Temple and Schur bounds for V₂Cr₂ as a butterfly

Sites 1, 2 are V⁴⁺ (s = 1/2); sites 3, 4 are Cr³⁺ (s = 3/2). H = Σ J Sᵢ·Sⱼ over 5 bonds (model values, cm⁻¹):
J = 120 on 1–2
J = 22 on 1–3
J = 20 on 2–3, 2–4
J = 18 on 1–4
Bound E(S), the lowest energy of total spin S, and find the ground state's spin.

Bounds are rounded outwards (lower ones down, upper ones up), and the terms of Schur's sum are rounded up. Errors and differences come from the printed numbers.

With S(…) summing spins, H is H₀ = 120 S₁·S₂ + 20 S(1,2)·S(3,4) plus V = 2 S₁·S₃ − 2 S₁·S₄. If S(1,2) and S(3,4) have spins a and b, H₀ has Kambe's levels ε = 50 a(a+1) − 10 b(b+1) + 10 S(S+1) − 90. Piece by piece,
  2 S₁·S₃ ≥ −2×(1/2)×(3/2 + 1) = −2.5
  −2 S₁·S₄ ≥ −2×(1/2)×(3/2) = −1.5
So V ≥ −2.5 − 1.5 = −4.

By Weyl, a sector's nth level is at least its nth ε − 4; ρ is this bound for n = 2. Its first Kambe state has ⟨H⟩ = η ≥ E, where each bond of V adds J × projection factors × the dot product of the groups it joins. V's squared elements w to other states follow from 6j symbols, and only nonzero ones are listed. Temple gives E ≥ η − Σw/(ρ − η) if η < ρ. The Schur complement gives E ≥ L if L < ρ and Σ w/(ε − 4 − L) ≤ η − L.

S = 1, 4 multiplets: (a, b) = (0, 1) at ε = −90, (1, 2) at −30, (1, 1) at 10, (1, 0) at 30.
  η = −90 + 0 + 0 = −90, and ρ = −34.
  To (1, 2) at −30: w = (2 + 2)²×1/2 = 8
  To (1, 0) at 30: w = (2 + 2)²×5/16 = 5
  Temple: E ≥ −90 − 13/56 ≥ −90.233.
  Schur: L = −90.186 works, as 8/56.186 + 5/116.186 ≤ 0.1424 + 0.0431 = 0.1855 ≤ 0.186.

S = 0, 2 multiplets: (a, b) = (0, 0) at ε = −90, (1, 1) at −10.
  η = −90 + 0 + 0 = −90, and ρ = −14.
  To (1, 1) at −10: w = (2 + 2)²×15/16 = 15
  Temple: E ≥ −90 − 15/76 ≥ −90.198.
  Schur: L = −90.197 works, as 15/76.197 ≤ 0.1969 ≤ 0.197.

S = 2, 4 multiplets: (a, b) = (0, 2) at ε = −90, (1, 3) at −50, (1, 2) at 10, (1, 1) at 50.
  η = −90 + 0 + 0 = −90, and ρ = −54.
  To (1, 3) at −50: w = (2 + 2)²×21/80 = 4.2
  To (1, 1) at 50: w = (2 + 2)²×3/10 = 4.8
  Temple: E ≥ −90 − 9/36 ≥ −90.250.
  Schur: L = −90.152 works, as 4.2/36.152 + 4.8/136.152 ≤ 0.1162 + 0.0353 = 0.1515 ≤ 0.152.

S = 3, 3 multiplets: (a, b) = (0, 3) at ε = −90, (1, 3) at 10, (1, 2) at 70.
  η = −90 + 0 + 0 = −90, and ρ = 6.
  To (1, 2) at 70: w = (2 + 2)²×3/16 = 3
  Temple: E ≥ −90 − 3/96 ≥ −90.032.
  Schur: L = −90.02 works, as 3/156.02 ≤ 0.0193 ≤ 0.02.

Diagonalization certifies −90.1746 ≤ E(1) ≤ −90.1745. Errors from that upper end, relative to η − E ≈ −90 + 90.1745 = 0.1745, with Schur and Ritz keeping the lowest Kambe states exactly:
  Weyl: ≥ −94 (2192%)
  Temple: ≥ −90.233 (34%)
  1 state: ≥ −90.186 (6.6%), ≤ −90 (100%)
  2 states: ≥ −90.1761 (0.92%), ≤ −90.133 (24%)
  3 states: ≥ −90.1760 (0.86%), ≤ −90.133 (24%)

For other spins Weyl gives E(4) ≥ 86 from (1, 3). That leaves S = 0 and 1 open. With every sector diagonalized, E(0) ≤ −90.187 and any other spin has E ≥ −90.1746, so 0 is lowest, by at least 0.0124 cm⁻¹.